Sums of squares for the gap of a qutrit chain with a matrix-product ground state

On an infinite chain with the states |0⟩, |1⟩, |2⟩, Ω has amplitudes ⋯A(s₁)A(s₂)⋯, where
A(0) = [[2,0], [0,0]]
A(1) = [[1,0], [0,2]]
A(2) = [[1,−1], [−2,0]]
In H = Σhᵢ, each h projects 2 adjacent sites on the kernel of their density matrix in Ω. Bound the bulk gap Δ.

All bounds are rounded outwards (lower ones down, upper ones up). The percentage width comes from the printed bounds.

The entries of A(s₁)A(s₂) give the 2-site states that occur in Ω:
(1,1): 4|00⟩ + 2|01⟩ + 2|02⟩ + 2|10⟩ + |11⟩ + |12⟩ + 2|20⟩ + |21⟩ + 3|22⟩
(1,2): −2|02⟩ − |12⟩ − 2|21⟩ − |22⟩
(2,1): −4|12⟩ − 4|20⟩ − 2|21⟩ − 2|22⟩
(2,2): 4|11⟩ + 2|22⟩
They span 4 of 9 dimensions. Products of length 2 span all 2×2 matrices and 3 sites have exactly 4 zero-energy states. So on any longer stretch those differ only by their end indices, and Ω is the infinite chain's only one. The range of h is the orthogonal complement, spanned by these vectors:
|01⟩ − |10⟩
|00⟩ − |01⟩ − |10⟩
|00⟩ − |02⟩ + 2|12⟩ − 2|20⟩
|00⟩ − 2|02⟩ − |20⟩ + 2|21⟩
|00⟩ + |01⟩ + |02⟩ + 2|11⟩ + 2|12⟩ − 4|22⟩

The transfer map E(X) = ΣA(s)XA(s)ᵀ is [[6,−1,−1,1], [−2,2,2,0], [−2,2,2,0], [4,0,0,4]] on X₁₁,X₁₂,X₂₁,X₂₂. From x(x − 2)(x − 4)(x − 8) = 0 its top eigenvalue is λ = 8, with left eigenvector L = [[4,−1], [−1,1]] and right R = [[2,−1], [−1,2]]. The next in modulus is 4, so the correlation length is 1.44.

One site has density matrix [[16,10,16], [10,10,13], [16,13,22]]/48. A single mode Σₓe^(ikx)(Oₓ − ⟨O⟩)Ω is orthogonal to Ω, so Δ is at most its energy f/S, where f and S are the Fourier sums over all x of ⟨O₀†HOₓ⟩ and of the connected Cₓ = ⟨O₀†Oₓ⟩:
O | ⟨O⟩ | C₀, C₁, C₂ | f | k | S | Δ ≤
|0⟩⟨0| | 1/3 | 2/9, 1/18, 1/72 | 0.15978 + 0.011324 cos k | 0 | 10/27 | 0.462
|0⟩⟨1| | 5/24 | 95/576, −1/576, 1/288 | 0.1622 − 0.008239 cos k | 0 | 301/1728 | 0.884
|0⟩⟨2| | 1/3 | 25/72, −5/288, 13/1152 | 0.27936 − 0.062985 cos k | 0 | 77/216 | 0.607
|1⟩⟨0| | 5/24 | 167/576, −1/576, 1/288 | 728/1455 − 0.0184 cos k | 0 | 517/1728 | 1.62
|1⟩⟨1| | 5/24 | 95/576, 11/576, 7/1152 | 0.244 − (62/30555) cos k | 0 | 385/1728 | 1.09
|1⟩⟨2| | 13/48 | 887/2304, 53/2304, 43/4608 | 0.599 − (11/1260) cos k | 0 | 0.464 | 1.28
|2⟩⟨0| | 1/3 | 2/9, −5/288, 13/1152 | 0.2672 − (182/4365) cos k | 0 | 25/108 | 0.975
|2⟩⟨1| | 13/48 | 311/2304, 53/2304, 43/4608 | 128/679 + (23/2037) cos k | 0 | 0.21369 | 0.936
|2⟩⟨2| | 11/24 | 143/576, 11/576, 7/1152 | 0.381 − 0.0211 cos k | 0 | 529/1728 | 1.18
Optimizing a plane wave of one tensor B that replaces the A's on 1, 2, 3, 4, 5 sites (8, 24, 72, 216, 648 parameters, 2 s) gives Δ ≤ 0.189, 0.180, 0.177, 0.175, 0.174 at k = 0.

Lower bounds. Let εₘ be the least nonzero level of m consecutive terms with open ends. Terms more than 1 apart commute, so their products are ≥ 0, and ‖h‖ ≤ 1. Squaring the block and adding its translates, as Knabe did, then gives Δ ≥ (mεₘ − 1)/(m − 1), which no length below makes positive. More flexibly, a semidefinite program makes Σᵢⱼhᵢhⱼ/(m − |i − j|) − γΣhᵢ/m + Y⊗1 − 1⊗Y ≥ 0 on the block, where Y acts on the excited states of m − 1 terms, within each class of strings that they connect. Over all translates Y cancels and only distant products are missing, so H² ≥ γH and Δ ≥ γ.
m | largest matrix | εₘ ≥ | unknowns in Y | γ | seconds
2 | 27 | 0.3505 | 15 | fails (≈ −0.15) | <0.01
3 | 81 | 0.2239 | 276 | 0.0441 | 0.1
4 | 243 | 0.1578 | 3003 | 0.0876 | 9

What mattered at m = 3. Each version of that inequality is limited by a worst block state (uncertified), whose products at distance 0, 1, … add up to about the best γ, in units of its energy. With Y = 0 it has 25, 50, 25% of its energy on successive terms, whereas Y forces equal shares.
version | products by distance | γ
Y = 0 | 1.000, −1.167, 0.013 | none
no products beyond distance 1 | 1.000, −1.061 | none
full | 1.0000, −0.9835, 0.0276 | 0.0441

So 0.0876 ≤ Δ ≤ 0.174, a width of 50% of the upper bound. A ring of 9 sites has gap 0.138 (uncertified).